A wire with four sharp bends

A hard-walled strip of width 1 has mitred corners. Its centre line comes from infinity, turns 60° left at A, runs 2, turns 120° right at B, runs 1.5, turns 60° left at C, runs 1.5, turns 45° right at D, and goes on for ever. Bound the eigenvalues λₙ of −∇² below the continuum's edge π².

Bounds are rounded outwards (lower ones down, upper ones up). Gaps and binding energies come from the printed numbers.

A 60° sector of radius 2 fits into the outer corner at B, out to the inner corner. The first zero of J₃ is below 6.381, so λ₁ ≤ (6.381/2)² ≤ 10.18, too high to show binding.

Let the two leads start 1/4 beyond the first and last inner corners. Cut each lead off. A hard wall at the cut raises the levels. A Robin wall with the coefficient κ = √(t − ε), where t is that lead's threshold, can only lower any level that lies below the energy ε. With ε at the edge, finite elements (Lehmann–Goerisch from below, Ritz from above) bracket the count:

lead kept, in widths | Robin levels ≥ | hard levels ≤ | count | time
0 | 7.814, 9.696, 10.05 | 7.861, 10.74 | 1 to 2 | 0.6 s
1/2 | 7.832, 9.745, 9.994 | 7.845, 10.36 | 1 to 2 | 0.2 s
3/2 | 7.837, 9.785, 9.940 | 7.840, 10.04 | 1 to 2 | 0.2 s

Putting ε at each level gives the lower bounds below, and trial tails that decay at the rate κ give the upper ones. Binding is the edge minus the upper bound.

n | κ | lower | upper | binding/edge | gap/binding
1 | 1.424 | 7.83865 | 7.83907 | 20.6% | 0.021%
2 | 0.1912 | 9.83274 | 9.83297 | 0.37% | 0.63%

So exactly two levels lie below the edge, and the hard walls miss one. By the same method, a lone bend has its lowest level in [9.8208, 9.8210] at 45°, [9.7195, 9.7199] at 60° and [7.9131, 7.9186] at 120°. So by the upper bounds λ₁ binds 1.04 times as strongly as the sharpest bend alone. The table gives the trial probabilities (uncertified).

n | AB | BC | CD | both ends
1 | 47.4% | 47.8% | 3.8% | 1.0%
2 | 6.5% | 2.5% | 17.3% | 73.7%